Thermal magnetization of the spin-½ XY antiferromagnet in a field on the triangular lattice at T = 8

The infinite triangular lattice has a site at each integer (x,y). Bonds join sites that differ by (1,0), (0,1) or (1,−1). Each site has Pauli matrices X, Y, Z, and H is the sum of XᵢXⱼ + YᵢYⱼ over bonds and −3 Zᵢ over sites. Bound ⟨Z₁⟩, where spin 1 is on the site at (0,0), in any equilibrium state at temperature T = 8 that has all of H's symmetries.

Bounds are rounded outwards (lower ones down, upper ones up), unless marked "about". Gaps come from the printed numbers.

In equilibrium no local operator a can lower the free energy, which gives the energy–entropy balance ⟨a†[H,a]⟩/T ≥ ⟨a†a⟩ ln(⟨a†a⟩/⟨aa†⟩). The right side is convex, and so at least its tangent (1 + t)⟨a†a⟩ − c⟨aa†⟩ whenever c ≥ eᵗ.

Number the nearby sites 2 = (1,0), 3 = (−1,0), 4 = (0,1), 5 = (0,−1), 6 = (1,−1), 7 = (−1,1), 8 = (2,0), 9 = (1,1), 10 = (2,−1). Then [H, X₁] = −2iZ₁Y₂ − 2iZ₁Y₃ − 2iZ₁Y₄ − 2iZ₁Y₅ − 2iZ₁Y₆ − 2iZ₁Y₇ − 6iY₁ and [H, Z₁] = −2iY₁X₂ − 2iY₁X₃ + 2iX₁Y₂ + 2iX₁Y₃ − 2iY₁X₄ − 2iY₁X₅ + 2iX₁Y₄ + 2iX₁Y₅ − 2iY₁X₆ − 2iY₁X₇ + 2iX₁Y₆ + 2iX₁Y₇, and so on. Symmetry, with complex conjugation, reduces the averages needed below to m₁ = ⟨Z₁⟩ and m₂ = ⟨X₁X₂⟩. Each inequality is scaled to whole numbers.

For a lower bound:
a = X₂ + iY₂ has ⟨a†a⟩ = 2 − 2m₁, ⟨aa†⟩ = 2 + 2m₁ and ⟨a†[H,a]⟩ = −12 + 12m₁ − 24m₂, and with t = −1/8, c = 23/26 gives −77 + 261m₁ − 156m₂ ≥ 0.
The positive operator (1 + X₂X₄)(1 + X₁X₄) gives 1 + 3m₂ ≥ 0.
Added with weights 1, 51, these make −26 + 261m₁ − 3m₂ ≥ 0. As no m exceeds 1 in size, m₁ ≥ 23/261, about 0.088.

For an upper bound:
a = X₂ − iY₂ has ⟨a†a⟩ = 2 + 2m₁, ⟨aa†⟩ = 2 − 2m₁ and ⟨a†[H,a]⟩ = 12 + 12m₁ − 24m₂, and with t = 1, c = 11/4 gives 3 − 8m₁ − 3m₂ ≥ 0.
The positive operator (1 + X₂X₄)(1 + X₁X₄) gives 1 + 3m₂ ≥ 0.
Added with weights 1, 1, these make 4 − 8m₁ ≥ 0. So m₁ ≤ 1/2.

Imposing this for every a on k connected sites, at 12 equally spaced t up to ±1.375, with stationarity and positive density matrices on k + 1 sites, is a semidefinite program. Gaps are relative to the last interval's midpoint, 0.326.
k | shapes of k sites | unknown averages | m₁ ≥ | m₁ ≤ | gap | time
1 | 1 | 3 | −0.164 | 0.539 | 216% | 0.09 s
2 | 1 | 15 | 0.162 | 0.426 | 81% | 0.2 s
3 | 3 | 98 | 0.255 | 0.396 | 43% | 5 s

At k = 3, the range is [−1.000, 1.000] without the balance inequalities, [0.252, 0.711] with only the negative t, [0.213, 0.396] with only the positive t, and [0.253, 0.406] with four t up to ±1.125. Leaving out stationarity changes neither end by as much as 0.001. At other temperatures, with the t spaced to suit, it is [0.087, 0.098] at T = 32, [0.161, 0.201] at T = 16, [0.343, 0.657] at T = 4 and [0.436, 0.863] at T = 2.